The order of the low levels of two electrons on charges 3/2, 3/2, 3/2 and 1 (square, R = 1.5 bohr)

Two electrons move in the continuum around fixed point charges: X(1), X(2), X(3) and X(4) go round a square of side R, where R = 1.5. In atomic units Ĥ = h₁ + h₂ + 1/r₁₂, with h = −∇²/2 − (3/2)/r_X(1) − (3/2)/r_X(2) − (3/2)/r_X(3) − 1/r_X(4). Energies omit the Coulomb energy among the centres, 2·(3/2)/1.5 + 2·(9/4)/1.5 + (3/2)/2.121 + (9/4)/2.121 ≈ 6.768. The point group is C2v, with X(1) at (0, 1.06, −0.10), X(2) at (0, 0, 0.96), X(3) at (0, −1.06, −0.10) and X(4) at (0, 0, −1.16). Levels are numbered 1¹A₁, 2¹A₁, … in each sector. How much of their order can be proved?

Bounds are rounded outwards (lower ones down, upper ones up). Gaps come from the printed numbers.

The states of h below −0.7 are counted by the eigenvalues above 1 of its Birman–Schwinger kernel. Expanding that in 1540 Sturmians, with a bound on the rest, shows that eigenvalue number 30 is at most 0.971, so there are only 29: 12×a₁ + 7×b₂ + 7×b₁ + 3×a₂. Gaussian orbitals |i⟩ approximate those, and 5×a₁ + 3×b₂ + a₂ + b₁ more allow for correlation. Bounds on their residuals prove h ≥ Σ eᵢ|i⟩⟨i| − 0.7(1 − P), where P projects on all 39. These are the main ones used below, with their radius about the centre of charge, their mean inverse distance from each kind of centre (which shows where they sit) and their e:

orbital | √⟨r²⟩ | ⟨1/r_X(1)⟩ | ⟨1/r_X(2)⟩ | ⟨1/r_X(4)⟩ | e
1a₁ | 1.13 | 0.94 | 1.10 | 0.74 | −4.024
1b₂ | 1.40 | 1.15 | 0.66 | 0.64 | −3.156
2a₁ | 1.42 | 0.70 | 1.21 | 0.90 | −2.962
1b₁ | 1.72 | 0.61 | 0.64 | 0.57 | −2.215
3a₁ | 1.7 | 0.82 | 0.67 | 0.94 | −2.124
4a₁ | 2.4 | 0.52 | 0.56 | 0.50 | −1.810

Without repulsion a configuration has its bare energy, the sum of its e. A state with an electron outside P is only known to lie above −4.024 − 0.7 = −4.724, a ceiling on every bound from these orbitals. Bazley's projection restores part of the repulsion: by Cauchy–Schwarz, 1/r₁₂ is at least the operator that is (Q r₁₂ Q)⁻¹ on a set Q of configurations and 0 elsewhere, so that replacement lowers every level. Here Q holds all 1521 products, and the true Ĥ in the same space gives upper bounds (47 s). Each gap is relative to the level's distance below the one-electron ion at −4.021.

level | leading configuration (uncertified) | its bare energy | lower | upper | gap
1¹A₁ | (1a₁)² 96% | −4.024 − 4.024 = −8.048 | −7.265 | −7.230 | 1.1%
1³B₂ | 1a₁ 1b₂ 99% | −4.024 − 3.156 = −7.180 | −6.630 | −6.618 | 0.46%
1³A₁ | 1a₁ 2a₁ 99% | −4.024 − 2.962 = −6.986 | −6.423 | −6.411 | 0.50%
1¹B₂ | 1a₁ 1b₂ 95% | −4.024 − 3.156 = −7.180 | −6.339 | −6.288 | 2.2%
2¹A₁ | 1a₁ 2a₁ 93% | −4.024 − 2.962 = −6.986 | −6.179 | −6.132 | 2.2%
3¹A₁ | (1b₂)² 47% | −3.156 − 3.156 = −6.312 | −5.735 | −5.719 | 0.94%
1³B₁ | 1a₁ 1b₁ 98% | −4.024 − 2.215 = −6.239 | −5.713 | −5.693 | 1.2%
1¹B₁ | 1a₁ 1b₁ 94% | −4.024 − 2.215 = −6.239 | −5.626 | −5.582 | 2.8%
2³A₁ | 1a₁ 3a₁ 98% | −4.024 − 2.124 = −6.148 | −5.600 | −5.581 | 1.2%
2³B₂ | 1b₂ 2a₁ 99% | −3.156 − 2.962 = −6.118 | −5.553 | −5.540 | 0.86%
2¹B₂ | 1b₂ 2a₁ 85% | −3.156 − 2.962 = −6.118 | −5.520 | −5.499 | 1.4%
4¹A₁ | (1b₂)² 43% | −3.156 − 3.156 = −6.312 | −5.425 | −5.362 | 4.7%
3³A₁ | 1a₁ 4a₁ 96% | −4.024 − 1.810 = −5.834 | −5.394 | −5.383 | 0.81%
5¹A₁ | 1a₁ 4a₁ 86% | −4.024 − 1.810 = −5.834 | −5.331 | −5.304 | 2.1%

The same calculation puts every other level at −5.211 or above, so exactly 8·1 + 6·3 = 26 states lie lower, counting each level's spin and spatial degeneracy. The proved order is 1¹A₁ < 1³B₂ < 1³A₁ < 1¹B₂ < 2¹A₁ < 3¹A₁ < 1³B₁ < {1¹B₁, 2³A₁} < 2³B₂ < 2¹B₂ < {4¹A₁, 3³A₁} < 5¹A₁, with overlapping enclosures in braces. Repulsion puts 1³A₁ below 1¹B₂, although 1a₁ 2a₁ starts 0.194 above 1a₁ 1b₂.

Separate Temple–Lehmann bounds with correlated Gaussians narrow 1¹A₁ to [−7.2338336, −7.2337868], 1³B₂ to [−6.6190593, −6.6190311], 1³A₁ to [−6.4126666, −6.4125752], 1¹B₂ to [−6.2956, −6.2944] and 2¹B₂ to [−5.5044, −5.5013].

Where one configuration makes up at least half of both a triplet and a singlet of the same symmetry, the best of these enclosures test Hund's rule. The means are those of the pure configuration in each spin:

configuration | levels | ⟨r₁₂⟩ | ⟨1/r₁₂⟩ | singlet − triplet | lower level
1a₁ 1b₂ | 1³B₂, 1¹B₂ | 1.97, 1.34 | 0.572, 0.984 | [0.3234311, 0.3246593] | triplet
1a₁ 2a₁ | 1³A₁, 2¹A₁ | 1.93, 1.40 | 0.588, 0.951 | [0.2335752, 0.2806666] | triplet
1a₁ 1b₁ | 1³B₁, 1¹B₁ | 2.04, 1.78 | 0.565, 0.718 | [0.067, 0.131] | triplet
1b₂ 2a₁ | 2³B₂, 2¹B₂ | 1.93, 1.81 | 0.591, 0.698 | [0.0356, 0.0517] | triplet
1a₁ 4a₁ | 3³A₁, 5¹A₁ | 2.45, 2.37 | 0.476, 0.594 | [0.052, 0.090] | triplet